Building the Kantorovich potential of three electrons on 12 sites of a honeycomb lattice

A finite lattice model has three electrons, at most one per site. Along two unit vectors at 60°, the sites are A (3,0), B (1,1), C (3,1), D (4,1), E (1,2), F (2,2), G (4,2), H (0,3), J (2,3), K (3,3), L (0,4), M (1,4):

     A
  B   C D
   E F   G
  H   J K
   L M

The Coulomb pair energy 100/r is rounded to w = 100, 58, 50, 38, 33, 29, 28 at squared distances r² = 1, 3, 4, 7, 9, 12, 13. The mean occupations are ρ = A 0.1, B 0.2, C 0.2, D 0.1, E 0.6, F 0.3, G 0.1, H 0.2, J 0.6, K 0.2, L 0.2, M 0.2. A plan is a mixture of configurations (lists of occupied sites) with these means, and V is the least mean repulsion of any plan. No quantum state with these occupations has less.

The pair energies are
   B   C   D   E   F   G   H   J   K   L   M
A 58 100  58  50  58  38  33  38  33  28  29
B     50  33 100  58  28  58  38  29  38  33
C        100  58 100  58  38  58  50  33  38
D             38  58 100  29  50  58  28  33
E                100  33 100  58  38  58  50
F                     50  58 100  58  50  58
G                         28  58 100  29  38
H                             50  33 100  58
J                                100  58 100
K                                     38  58
L                                        100

Given any potential u on the sites, call a configuration's repulsion minus its sum of u its net energy. If c is the lowest of the 220 net energies, averaging gives V ≥ c + Σ u_i ρ_i. Start from the potential of ρ less the one unit of charge nearest the site (its own first), rounded: u = A 76, B 82, C 100, D 77, E 118, F 143, G 75, H 94, J 120, K 85, L 92, M 95. The lowest is FGL, with c = 129 − 143 − 75 − 92 = −181, so V ≥ −181 + 318.1 = 137.1.

If every lowest configuration has at most k electrons in a set S, but ρ(S) > k, raising u on S by δ gains δ(ρ(S) − k), until a fuller configuration ties. Each step scans many sets for an S with a large gain. It lists the configurations that are lowest, then one that ties with them soonest and its present net energy.
1. S = BEHJLM has ρ = 2 but gets 1 from FGL. BFL has 2 there, at 146 − 82 − 143 − 92 = −171, so δ = 10. Now u = (76, 92, 100, 77, 128, 143, 75, 104, 130, 85, 102, 105), c = −191, V ≥ 147.1.
2. S = CEK has ρ = 1 but gets none from BFL, BFM, FGL. CEM has 2 there, at 146 − 100 − 128 − 105 = −187, so δ = 4/2 = 2. Now u = (76, 92, 102, 77, 130, 143, 75, 104, 130, 87, 102, 105), c = −191, V ≥ 149.1.
3. S = BEHK has ρ = 1.2 but gets at most 1 from BFL, BFM, CEM, DEJ, DEM, FGL. EKL has 2 there, at 134 − 130 − 87 − 102 = −185, so δ = 6. Now u = (76, 98, 102, 77, 136, 143, 75, 110, 130, 93, 102, 105), c = −197, V ≥ 150.3.
4. S = BCEFGJK has ρ = 2.2 but gets at most 2 from BFL, BFM, CEM, DEJ, DEM, EKL, FHK. CEJ has 3 there, at 174 − 102 − 136 − 130 = −194, so δ = 3. Now u = (76, 101, 105, 77, 139, 146, 78, 110, 133, 96, 102, 105), c = −203, V ≥ 150.9.
5. S = AGHJLM has ρ = 1.4 but gets 1 from BFL, BFM, CEJ, CEM, DEJ, EKL, FHK. AEJ has 2 there, at 146 − 76 − 139 − 133 = −202, so δ = 1. Now u = (77, 101, 105, 77, 139, 146, 79, 111, 134, 96, 103, 106), c = −204, V ≥ 151.3.
6. S = EFHJLM has ρ = 2.1 but gets 2 from AEJ, BFL, BFM, BJL, CEJ, CEM, CHJ, DEJ, EKL, FHK. EJL has 3 there, at 174 − 139 − 134 − 103 = −202, so δ = 2. Now u = (77, 101, 105, 77, 141, 148, 79, 113, 136, 96, 105, 108), c = −208, V ≥ 151.5.
7. S = G has ρ = 0.1 but gets none from AEJ, BFL, BFM, BJL, CEJ, CEM, CHJ, DEJ, EJL, EKL, FHK. EGJ has 1 there, at 149 − 141 − 79 − 136 = −207, so δ = 1. Now u = (77, 101, 105, 77, 141, 148, 80, 113, 136, 96, 105, 108), c = −208, V ≥ 151.6.

The lowest configurations can now be mixed into ρ, and such a plan attains the bound:
probability | configuration | repulsion | sum of u
0.2 | CEJ | 58 + 58 + 58 = 174 | 382
0.2 | FHK | 58 + 58 + 33 = 149 | 357
0.1 | AEJ | 50 + 38 + 58 = 146 | 354
0.1 | BFM | 58 + 33 + 58 = 149 | 357
0.1 | BJL | 38 + 38 + 58 = 134 | 342
0.1 | DEJ | 38 + 50 + 58 = 146 | 354
0.1 | EGM | 33 + 50 + 38 = 121 | 329
0.1 | EJL | 58 + 58 + 58 = 174 | 382
Hence V = 0.2·174 + 0.2·149 + 0.1·146 + 0.1·149 + 0.1·134 + 0.1·146 + 0.1·121 + 0.1·174 = 151.6, which is 95.14 below the mean field, Σ_{i<j} w_ij ρ_i ρ_j = 246.74. Relative to that 95.14, the gap was 15% initially, 2.6% after step 2, 0.74% after step 4 and 0.11% after step 6.

Other starting points would have given:
trial potential | u, rounded | lowest | V ≥ | gap
zero | 0, 0, 0, 0, 0, 0, 0, 0, 0, 0, 0, 0 | AGL, BGL | 95 | 59%
the Hartree potential Σ_{j≠i} w_ij ρ_j | 136, 154, 167, 142, 158, 213, 140, 174, 160, 161, 155, 175 | FHK | 94.7 | 60%
the Fermi–Amaldi potential, 2/3 of Σ_{j≠i} w_ij ρ_j | 91, 102, 111, 95, 105, 142, 93, 116, 107, 107, 103, 117 | FHK | 112.9 | 41%